Building a superpotential for a Coulomb potential with an exponential core in two dimensions, one function at a time

In the continuum in two dimensions, H = −½∇² + V(r) in atomic units, with V(r) = −1/r + 0.5e^(−0.5r). Bound the lowest level E with m = 0 and with |m| = 1 by factorizing H. Errors are relative to the binding energy.

Bounds are rounded outwards (lower ones down, upper ones up). Errors come from the printed numbers, unless stated otherwise; those marked "under" are worst cases, rounded up.

For m = 0 and any φ(r), let A = d/dr − 1/(2r) + φ. On reduced radial functions H = ½A†A + L, where L = V + ½(φ′ + φ/r − φ²), so E ≥ inf L (Barta), as A†A ≥ 0. If the solution of Au = 0 has a finite norm and energy, it gives the upper bound ⟨L⟩. Maximizing inf L is a convex problem. Of 27 candidate terms, each step adds the one that does best and can be rounded and proved in interval arithmetic, with near ties going to the shorter formula. A few of the others, picked by rank, are compared with it, using unrounded and uncertified optima. The tables give each step's bounds, L at a few radii, and the time to round and prove the lower bound. Errors are measured from the middle of the node count's interval.

1. Alone, a constant leaves an error of 25%. Using 1/(2 + r) instead would make it about the same, and using e^(−0.5r) instead would make it 1.1 times as large. With φ = 2, L = 0.5e^(−0.5r) − 2 ≥ −2, tightest at r = ∞. Here u = √r exp(−2r).
2. Adding e^(−0.5r) removes 99.9% of the error. That gain would be 99% as large with r/√(4 + r²), under 1% with r/(4 + r²) and under 1% with 1/r. With φ = 1.7838 + 0.2166e^(−0.5r), L = −0.1081/r − 1.59097122 + 0.1083e^(−0.5r)/r + 0.05947892e^(−0.5r) − 0.02345778e^(−r) ≥ −1.60689, tightest at r ≈ 0.20 and 3.3. Here u = √r exp(0.4332e^(−0.5r) − 1.7838r).
3. Adding r e^(−r) removes 99% of the error. That gain would be 99% as large with e^(−r), 85% with r e^(−r²) and under 1% with 1/√r. With φ = 1.78272 + 0.21728e^(−0.5r) + 0.00234r e^(−r), L = −0.10864/r − 1.5890452992 + 0.10864e^(−0.5r)/r + 0.0583305984e^(−0.5r) − 0.0212652992e^(−r) − 0.0053415648r e^(−r) − 0.0005084352r e^(−1.5r) − 0.0000027378r²e^(−2r) ≥ −1.6063203, tightest at r ≈ 0.31 and 1.5.

A validated node count gives −1.60631645 < E < −1.60631644.
step | lower | error | upper | error | L(0.03) | L(0.17) | L(0.43) | L(0.87) | L(2) | time
1 | −2 | 25% | −1.6049 | 0.088% | −1.51 | −1.54 | −1.60 | −1.68 | −1.82 | 4 ms
2 | −1.60689 | 0.036% | −1.606316435 | under 1×10⁻⁶% | −1.60222 | −1.60687 | −1.60652 | −1.60598 | −1.60639 | 40 ms
3 | −1.6063203 | 0.00024% | −1.606316448 | under 5×10⁻⁷% | −1.6063047 | −1.6063173 | −1.6063191 | −1.6063137 | −1.6062980 | 90 ms

Refitting without one term multiplies the final unrounded error by 34000 (a constant), 110000 (e^(−0.5r)) and 150 (r e^(−r)). At step 2 the dual optimum (uncertified), the lowest-energy distribution that these terms can't rule out, puts probabilities 0.833 and 0.167 at r ≈ 0.216 and 3.28. Its ⟨r⟩ ≈ 0.728 and ⟨V⟩ ≈ −3.52 compare with the true 0.517 and −3.52.

For |m| = 1, L = V + ½(φ′ + 3φ/r − φ²).

1. Alone, 1/√r leaves an error of 18%. Using 1/(10 + r) instead would make it 1.2 times as large, and using e^(−0.1r) instead would make it 1.2 times as large. With φ = 0.7/√r, L = 0.875/r^(3/2) − 1.245/r + 0.5e^(−0.5r) ≥ −0.136, tightest at r ≈ 3.3. Here u = r^(3/2) exp(−1.4√r).
2. Adding r/(400 + r²) removes 85% of the error. That gain would be 99% as large with r e^(−0.0025r²). With φ = 0.56/√r + 11.5r/(400 + r²), L = 0.7/r^(3/2) − 1.1568/r + 0.5e^(−0.5r) + 23/(400 + r²) − 6.44√r/(400 + r²) − 77.625r²/(400 + r²)² ≥ −0.1185, tightest at r ≈ 1.3 and 5.7. Here u = r^(3/2) (400 + r²)^(−5.75) exp(−1.12√r).
3. Adding r/(1 + r²) removes 68% of the error. That gain would be 88% as large with 1/(2 + r). With φ = 0.36/√r + 13.35r/(400 + r²) + 0.3r/(1 + r²), L = 0.45/r^(3/2) − 1.0648/r + 0.5e^(−0.5r) + 0.6/(1 + r²) − 0.108√r/(1 + r²) + 26.7/(400 + r²) − 4.806√r/(400 + r²) − 0.345r²/(1 + r²)² − 4.005r²/((1 + r²)(400 + r²)) − 102.46125r²/(400 + r²)² ≥ −0.11638, tightest at r ≈ 2.0, 4.7 and 14.

A validated node count gives −0.1153776 < E < −0.1153775.
step | lower | error | upper | error | L(0.8) | L(2.6) | L(4.8) | L(7.7) | L(10) | time
1 | −0.136 | 18% | −0.100 | 13% | 0.002 | −0.134 | −0.131 | −0.110 | −0.093 | 9 ms
2 | −0.1185 | 2.7% | −0.11505 | 0.28% | −0.0898 | −0.1138 | −0.1181 | −0.1175 | −0.1160 | 30 ms
3 | −0.11638 | 0.87% | −0.115340 | 0.033% | −0.0905 | −0.11596 | −0.11636 | −0.11551 | −0.11561 | 70 ms

At step 3 the dual optimum (uncertified), the lowest-energy distribution that these terms can't rule out, puts probabilities 0.29, 0.56 and 0.15 at r ≈ 1.94, 4.71 and 13.4. Its ⟨r⟩ ≈ 5.21 and ⟨V⟩ ≈ −0.198 compare with the true 5.13 and −0.193.

These factorizations alone put the excitation energy between 1.4899 and 1.4910.